Building the Kantorovich potential of four electrons on 11 sites of a kagome lattice

A finite lattice model has four electrons, at most one per site. Along two unit vectors at 60°, the sites are A (6,0), B (3,1), C (4,1), D (5,1), E (6,1), F (2,2), G (1,3), H (2,3), J (3,3), K (4,3), L (0,4):

          A
     B C D E
    F
   G H J K
  L

The screened pair energy 100 exp(−r/2)/r is rounded to w = 61, 24, 18, 10, 7, 5, 5, 3, 1, 1 at squared distances r² = 1, 3, 4, 7, 9, 12, 13, 19, 27, 28. The mean occupations are ρ = A 0.65, B 0.2, C 0.35, D 0.6, E 0.95, F 0.15, G 0.15, H 0.2, J 0.25, K 0.35, L 0.15. A plan is a mixture of configurations (lists of occupied sites) with these means, and V is the least mean repulsion of any plan. No quantum state with these occupations has less.

The pair energies are
   B  C  D  E  F  G  H  J  K  L
A 10 24 61 61  5  3  5  7 10  1
B    61 18  7 61 18 24 18 10  7
C       61 18 24 10 18 24 18  5
D          61 10  5 10 18 24  3
E              5  3  5 10 18  1
F                61 61 24 10 18
G                   61 18  7 61
H                      61 18 24
J                         61 10
K                             5

Given any potential u on the sites, call a configuration's repulsion minus its sum of u its net energy. If c is the lowest of the 330 net energies, averaging gives V ≥ c + Σ u_i ρ_i. Start from the Fermi–Amaldi potential, 3/4 of Σ_{j≠i} w_ij ρ_j, rounded: u = A 84, B 53, C 77, D 105, E 71, F 51, G 39, H 51, J 59, K 51, L 21. The lowest is ACGK, with c = 72 − 84 − 77 − 39 − 51 = −179, so V ≥ −179 + 282.05 = 103.05.

If every lowest configuration has at most k electrons in a set S, but ρ(S) > k, raising u on S by δ gains δ(ρ(S) − k), until a fuller configuration ties. Each step scans many sets for an S with a large gain. It lists the configurations that are lowest, then one that ties with them soonest and its present net energy.
1. S = AE has ρ = 1.6 but gets 1 from ACGK. ABEJ has 2 there, at 113 − 84 − 53 − 71 − 59 = −154, so δ = 25. Now u = (109, 53, 77, 105, 96, 51, 39, 51, 59, 51, 21), c = −204, V ≥ 118.05.
2. S = DE has ρ = 1.55 but gets at most 1 from ABEJ, ACGK. DEGJ has 2 there, at 115 − 105 − 96 − 39 − 59 = −184, so δ = 20. Now u = (109, 53, 77, 125, 116, 51, 39, 51, 59, 51, 21), c = −224, V ≥ 129.05.
3. S = ADE has ρ = 2.2 but gets 2 from ABEJ, DEGJ. ADEF has 3 there, at 203 − 109 − 125 − 116 − 51 = −198, so δ = 26. Now u = (135, 53, 77, 151, 142, 51, 39, 51, 59, 51, 21), c = −276, V ≥ 134.25.
4. S = KL has ρ = 0.5 but gets none from ABEJ, ADEF, ADEH, DEGJ. AEFK has 1 there, at 109 − 135 − 142 − 51 − 51 = −270, so δ = 6. Now u = (135, 53, 77, 151, 142, 51, 39, 51, 59, 57, 27), c = −276, V ≥ 137.25.
5. S = ACDEJK has ρ = 3.15 but gets at most 3 from ABEJ, ADEF, ADEH, AEFK, BDEL, DEGJ, DEJL. ACEJ has 4 there, at 144 − 135 − 77 − 142 − 59 = −269, so δ = 7. Now u = (142, 53, 84, 158, 149, 51, 39, 51, 66, 64, 27), c = −297, V ≥ 138.3.
6. S = BCDEK has ρ = 2.45 but gets 2 from ABEJ, ACEJ, ADEF, ADEH, ADEJ, AEFK, DEGJ, DEJL. BDEJ has 3 there, at 132 − 53 − 158 − 149 − 66 = −294, so δ = 3. Now u = (142, 56, 87, 161, 152, 51, 39, 51, 66, 67, 27), c = −303, V ≥ 139.65.
7. S = ABCDGKL has ρ = 2.45 but gets 2 from ABEJ, ACEJ, ADEF, ADEH, ADEJ, AEFK, BDEJ, DEFK, DEGJ, DEJL. ABEK has 3 there, at 116 − 142 − 56 − 152 − 67 = −301, so δ = 2. Now u = (144, 58, 89, 163, 152, 51, 41, 51, 66, 69, 29), c = −307, V ≥ 140.55.
8. S = CHKL has ρ = 1.05 but gets at most 1 from 15 configurations. ACEH has 2 there, at 131 − 144 − 89 − 152 − 51 = −305, so δ = 2. Now u = (144, 58, 91, 163, 152, 51, 41, 53, 66, 71, 31), c = −309, V ≥ 140.65.
9. S = BCD has ρ = 1.15 but gets at most 1 from ABEK, ACEG, ACEH, ACEJ, ACEK, ADEH, ADFK, ADGK, AEFK, DEFK, DEGK, DEJL. BDEJ has 2 there, at 132 − 58 − 163 − 152 − 66 = −307, so δ = 2. Now u = (144, 60, 93, 165, 152, 51, 41, 53, 66, 71, 31), c = −311, V ≥ 140.95.

The lowest configurations can now be mixed into ρ, and such a plan attains the bound:
probability | configuration | repulsion | sum of u
0.25 | ACEJ | 24 + 61 + 7 + 18 + 24 + 10 = 144 | 455
0.2 | ADEH | 61 + 61 + 5 + 61 + 10 + 5 = 203 | 514
0.15 | BDEL | 18 + 7 + 7 + 61 + 3 + 1 = 97 | 408
0.1 | DEFK | 61 + 10 + 24 + 5 + 18 + 10 = 128 | 439
0.1 | DEGK | 61 + 5 + 24 + 3 + 18 + 7 = 118 | 429
0.05 | ABEK | 10 + 61 + 10 + 7 + 10 + 18 = 116 | 427
0.05 | ACEG | 24 + 61 + 3 + 18 + 10 + 3 = 119 | 430
0.05 | ACEK | 24 + 61 + 10 + 18 + 18 + 18 = 149 | 460
0.05 | ADFK | 61 + 5 + 10 + 10 + 24 + 10 = 120 | 431
Hence V = 0.25·144 + 0.2·203 + 0.15·97 + 0.1·128 + 0.1·118 + 0.05·116 + 0.05·119 + 0.05·149 + 0.05·120 = 140.95, which is 47.72 below the mean field, Σ_{i<j} w_ij ρ_i ρ_j = 188.67. Relative to that 47.72, the gap was 79% initially, 25% after step 2, 5.6% after step 5, 0.84% after step 7 and 0.63% after step 8.